Which solvable potential comes closest to the cut-off Coulomb potential?

In the continuum in three dimensions, H = −½∇² + V(r) in atomic units, with V(r) = −1/(r + 0.5). With n radial nodes, bound the levels (n = 0, ℓ = 0), (n = 0, ℓ = 2), (n = 1, ℓ = 1) and (n = 2, ℓ = 0) by pointwise comparison with solvable potentials. Errors, in brackets, are relative to the binding energy.

Bounds are rounded outwards (lower ones down, upper ones up). Errors and the gap come from the printed numbers.

Let U be V plus the centrifugal term. If U − W ≥ c everywhere, min–max puts each level above c plus W's level, and U − W ≤ c puts it below. Each c is proved in interval arithmetic, for rounded parameters. Only some of the forms tried are listed. On each side the last is the best, leaving aside any that barely improves on a simpler one. Errors are measured from the middle of the node count's interval.

For n = 0, ℓ = 0, U = −1/(r + 0.5), and a validated node count gives −0.24454 < E < −0.24453.
- The Coulomb form, W = ½[s(s − 1)/r² − b/r], has the level ½[−b²/(2n + 2s)²]. With s = 1 and b = 1.19: W = −0.595/r and U − W ≥ −0.1046, tightest at r ≈ 1.7. Adding ½[−(1.19/2)²] ≈ −0.1770 gives E ≥ −0.282 (15%).
- The Pöschl–Teller form, W = ½[α²s(s − 1)/sinh²(αr) − α²b(b + 1) sech²(αr)], has the level ½[−α²(b − s − 2n)²] if b > s + 2n. With α = 0.59, s = 0.83 and b = 1.37: W = −0.024558455/sinh²(0.59r) − 0.565122945 sech²(0.59r) and U − W ≥ −0.222, tightest at r ≈ 0.62 and 2.7. Adding ½[−(0.59·0.54)²] ≈ −0.0508 gives E ≥ −0.273 (12%).
- From below, the search found no gain from moving s away from 1 in the Coulomb form.
- Pöschl–Teller, with α = 0.3, s = 1 and b = 3.05: W = −0.5558625 sech²(0.3r) and U − W ≤ 0, tightest at r ≈ 2.3 and ∞. Adding ½[−(0.3·2.05)²] ≈ −0.1891 gives E ≤ −0.189 (23%).
- Kratzer, with s = 1.39 and b = 1.86: W = 0.27105/r² − 0.93/r and U − W ≤ 0, tightest at r ≈ 1.4 and ∞. Adding ½[−(1.86/2.78)²] ≈ −0.2238 gives E ≤ −0.223 (8.8%).
- The trigonometric Rosen–Morse form, W = ½[s(s − 1)α²/sin²(αr) − bα cot(αr)], has the level ½[−b²/(2n + 2s)² + α²(n + s)²] inside a wall at π/α. With α = 0.2, s = 1.22 and b = 1.43: W = 0.005368/sin²(0.2r) − 0.143 cot(0.2r) and U − W ≤ −0.09314, tightest at r ≈ 0.73 and 3.4. Adding ½[0.244² − (1.43/2.44)²] ≈ −0.14197 gives E ≤ −0.2351 (3.9%).
The gap is 15%. This is how far the two best curves lie from U:
r | 0.57 | 1.3 | 2.4 | 4 | 6.2
probability inside r | 2% | 16% | 51% | 85% | 98%
Pöschl–Teller, below | 0.0023 | 0.0308 | 0.0024 | 0.0205 | 0.0743
trigonometric Rosen–Morse, above | 0.0073 | 0.0061 | 0.0022 | 0.0006 | 0.0130

For n = 0, ℓ = 2, U = −1/(r + 0.5) + 3/r², and a validated node count gives −0.0494370 < E < −0.0494369.
- Pöschl–Teller, with α = 0.1, s = 2.1 and b = 3.66: W = 0.01155/sinh²(0.1r) − 0.085278 sech²(0.1r) and U − W ≥ −0.03842, tightest at r ≈ 6.0 and 14. Adding ½[−(0.1·1.56)²] ≈ −0.01217 gives E ≥ −0.0506 (2.4%).
- Coulomb, with s = 3 and b = 1.81: W = 3/r² − 0.905/r and U − W ≥ −0.004741, tightest at r ≈ 9.8. Adding ½[−(1.81/6)²] ≈ −0.045501 gives E ≥ −0.05025 (1.6%).
- Pöschl–Teller, with α = 0.069, s = 3 and b = 7.19: W = 0.014283/sinh²(0.069r) − 0.14017836105 sech²(0.069r) and U − W ≤ 0, tightest at r ≈ 11 and ∞. Adding ½[−(0.069·4.19)²] ≈ −0.04179 gives E ≤ −0.0417 (16%).
- Kratzer, with s = 3.18 and b = 2: W = 3.4662/r² − 1/r and U − W ≤ 0.0001005, tightest at r ≈ 10. Adding ½[−(2/6.36)²] ≈ −0.0494442 gives E ≤ −0.049343 (0.19%).
- Trigonometric Rosen–Morse, with α = 0.0091, s = 3.15 and b = 1.96: W = 0.0002804153625/sin²(0.0091r) − 0.008918 cot(0.0091r) and U − W ≤ −0.001382, tightest at r ≈ 19. Adding ½[0.028665² − (1.96/6.3)²] ≈ −0.0479842 gives E ≤ −0.049366 (0.14%).

For n = 1, ℓ = 1, U = −1/(r + 0.5) + 1/r², and a validated node count gives −0.046947 < E < −0.046946.
- Pöschl–Teller, with α = 0.13, s = 1.31 and b = 4.09: W = 0.003431545/sinh²(0.13r) − 0.175912945 sech²(0.13r) and U − W ≥ −0.04675, tightest at r ≈ 2.6 and 14. Adding ½[−(0.13·0.78)²] ≈ −0.00514 gives E ≥ −0.0519 (11%).
- Coulomb, with s = 2 and b = 1.81: W = 1/r² − 0.905/r and U − W ≥ −0.00475, tightest at r ≈ 9.8. Adding ½[−(1.81/6)²] ≈ −0.04550 gives E ≥ −0.0503 (7.1%).
- Pöschl–Teller, with α = 0.049, s = 2 and b = 8.86: W = 0.002401/sinh²(0.049r) − 0.1048751998 sech²(0.049r) and U − W ≤ 0.00003, tightest at r ≈ 16 and ∞. Adding ½[−(0.049·4.86)²] ≈ −0.02836 gives E ≤ −0.0283 (40%).
- Kratzer, with s = 2.25 and b = 1.98: W = 1.40625/r² − 0.99/r and U − W ≤ 0, tightest at r ≈ 4.6 and ∞. Adding ½[−(1.98/6.5)²] ≈ −0.046395 gives E ≤ −0.04639 (1.2%).
- Trigonometric Rosen–Morse, with α = 0.016, s = 2.21 and b = 1.92: W = 0.0003422848/sin²(0.016r) − 0.01536 cot(0.016r) and U − W ≤ −0.003353, tightest at r ≈ 17. Adding ½[0.05136² − (1.92/6.42)²] ≈ −0.043401 gives E ≤ −0.04675 (0.42%).

For n = 2, ℓ = 0, U = −1/(r + 0.5), and a validated node count gives −0.04227 < E < −0.04226.
- Pöschl–Teller, with α = 0.19, s = 0.64 and b = 5.05: W = −0.00415872/sinh²(0.19r) − 0.551472625 sech²(0.19r) and U − W ≥ −0.05846, tightest at r ≈ 0.70 and 13. Adding ½[−(0.19·0.41)²] ≈ −0.00303 gives E ≥ −0.0615 (46%).
- Coulomb, with s = 1 and b = 1.81: W = −0.905/r and U − W ≥ −0.00475, tightest at r ≈ 9.8. Adding ½[−(1.81/6)²] ≈ −0.04550 gives E ≥ −0.0503 (19%).
- Pöschl–Teller, with α = 0.035, s = 1 and b = 10.7: W = −0.076678875 sech²(0.035r) and U − W ≤ 0.00015, tightest at r ≈ 22 and ∞. Adding ½[−(0.035·5.7)²] ≈ −0.01990 gives E ≤ −0.0197 (53%).
- Kratzer, with s = 1.51 and b = 1.97: W = 0.38505/r² − 0.985/r and U − W ≤ 0, tightest at r ≈ 3.6 and ∞. Adding ½[−(1.97/7.02)²] ≈ −0.03938 gives E ≤ −0.0393 (7.0%).
- Trigonometric Rosen–Morse, with α = 0.025, s = 1.36 and b = 1.8: W = 0.000153/sin²(0.025r) − 0.0225 cot(0.025r) and U − W ≤ −0.00825, tightest at r ≈ 1.3 and 20. Adding ½[0.084² − (1.8/6.72)²] ≈ −0.032346 gives E ≤ −0.0405 (4.2%).

By these comparisons, the step from (n = 0, ℓ = 2) up to (n = 1, ℓ = 1) is between −0.0010 and 0.0035, which leaves their order open.